The Neumann gap of a polyomino of 25 squares

· · · A · · · ·
· · B C · · · ·
D E F G H · · ·
· I J K L M · ·
· N O · P Q R S
T U V · · W X ·
· Y · · · · · ·

With ∂ψ/∂n = 0 on the boundary of these 25 unit squares, the continuum −∇² has λ₁ = 0. Bound λ₂. How good are the upper bounds from its area and moments?

Bounds are rounded outwards (lower ones down, upper ones up). Widths and ratios come from the printed bounds.

Let m be the mean of ψ on a square. Over adjacent pairs, Σ(m − m′)² ≤ ∫|∇ψ|², and the variance within the squares is at most ∫|∇ψ|²/π². Adding the variances between and within them gives 1/λ₂ ≤ 1/a + 1/π², where a is the gap of the squares' graph Laplacian.

Dropping BF, EI, FJ, HL, NO, PQ, UV and WX leaves a tree. Join every pair of squares by its path. By Cauchy–Schwarz, 25/a is at most the largest total length of the paths through one link.

link | smaller side | sizes | each side's summed distances to it | total length
KL | LMPQRSWX | 8, 17 | 18, 45 | 8×17 + 17×18 + 8×45 = 802
JK | IJNOTUVY | 8, 17 | 17, 46 | 8×17 + 17×17 + 8×46 = 793
GK | ABCDEFGH | 8, 17 | 12, 51 | 8×17 + 17×12 + 8×51 = 748
LM | MQRSWX | 6, 19 | 11, 63 | 6×19 + 19×11 + 6×63 = 701
MQ | QRSWX | 5, 20 | 6, 82 | 5×20 + 20×6 + 5×82 = 630
IJ | INTUY | 5, 20 | 9, 66 | 5×20 + 20×9 + 5×66 = 610
IN | NTUY | 4, 21 | 5, 86 | 4×21 + 21×5 + 4×86 = 533
NU | TUY | 3, 22 | 2, 107 | 3×22 + 22×2 + 3×107 = 431
QR | RSX | 3, 22 | 2, 103 | 3×22 + 22×2 + 3×103 = 419
FG | DEF | 3, 22 | 3, 74 | 3×22 + 22×3 + 3×74 = 354
CG | ABC | 3, 22 | 2, 75 | 3×22 + 22×2 + 3×75 = 335
EF | DE | 2, 23 | 1, 96 | 2×23 + 23×1 + 2×96 = 261
JO | OV | 2, 23 | 1, 77 | 2×23 + 23×1 + 2×77 = 223
TU | T | 1, 24 | 0, 130 | 24 + 130 = 154
UY | Y | 1, 24 | 0, 130 | 24 + 130 = 154
RS | S | 1, 24 | 0, 126 | 24 + 126 = 150
RX | X | 1, 24 | 0, 126 | 24 + 126 = 150
DE | D | 1, 24 | 0, 119 | 24 + 119 = 143
QW | W | 1, 24 | 0, 107 | 24 + 107 = 131
OV | V | 1, 24 | 0, 100 | 24 + 100 = 124
AC | A | 1, 24 | 0, 98 | 24 + 98 = 122
BC | B | 1, 24 | 0, 98 | 24 + 98 = 122
GH | H | 1, 24 | 0, 79 | 24 + 79 = 103
LP | P | 1, 24 | 0, 79 | 24 + 79 = 103

So a ≥ 25/802 and λ₂ ≥ 0.0310. The full Laplacian has the diagonal (1, 2, 3, 1, 3, 4, 4, 2, 3, 4, 3, 4, 2, 3, 3, 2, 4, 3, 1, 1, 4, 2, 2, 2, 1). With 0.0865 taken off it, the pivots are 0.914, 1.91, 1.30, 0.914, 1.82, 2.63, 2.39, 1.50, 2.20, 2.62, 1.64, 2.05, 1.43, 2.14, 1.16, 0.996, 0.942, 1.85, 0.373, 0.914, −0.181, 78.1, 1.60, 0.415, 0.00082. Only U's is negative, so a > 0.0865 and λ₂ ≥ 0.0857. From above, try a bilinear ψ with these corner values:

  ·   ·   ·  −3  −3   ·   ·   ·   ·
  ·   ·  −4  −3  −3   ·   ·   ·   ·
−10  −9  −6  −3   1   4   ·   ·   ·
−10  −9  −8  −3   3   9  14   ·   ·
  · −12 −11  −6   7  13  17  23  24
−18 −16 −14 −14  13  17  20  22  24
−18 −18 −17 −15   ·  20  21  22   ·
  · −18 −18   ·   ·   ·   ·   ·   ·

Summed from A to Y, ∫|∇ψ|² = (0 + 34 + 64 + 6 + 34 + 106 + 160 + 204 + 60 + 204 + 592 + 312 + 196 + 88 + 244 + 304 + 148 + 118 + 16 + 16 + 52 + 34 + 52 + 16 + 4)/6 = 1532/3, ∫ψ² = (324 + 592 + 172 + 3252 + 2320 + 952 + 88 + 750 + 3630 + 1866 + 286 + 2460 + 6418 + 6364 + 4672 + 5776 + 10174 + 15184 + 19468 + 11032 + 9532 + 8116 + 13714 + 16264 + 11344)/36 = 77375/18 and ∫ψ = −1/2. Without its mean, ψ gives λ₂ ≤ 0.119. On triangles of diameter h, Crouzeix–Raviart elements with Liu's correction, and conforming linear ones, give these lower and upper bounds:

h | edges | lower | upper | width/upper | time
1 | 168 | 0.093 | 0.120 | 23% | 20 ms
1/2 | 636 | 0.1006 | 0.1107 | 9.1% | 30 ms
1/4 | 2472 | 0.1034 | 0.1075 | 3.8% | 70 ms
1/8 | 9744 | 0.1046 | 0.1062 | 1.5% | 0.4 s (also bounding λ₃ to λ₆)

From the picture's lower left corner, the centroid is (171/50, 161/50), the variances of x and y are 28177/7500 and 17137/7500, and their covariance is −164/625. So 4x − y, less its mean, gives λ₂ ≤ 0.264, which is 2.5 times the table's 0.1062. The disc of equal area (Szegő–Weinberger) gives 1.8412²π/25 ≤ 0.427, or 4.0 times.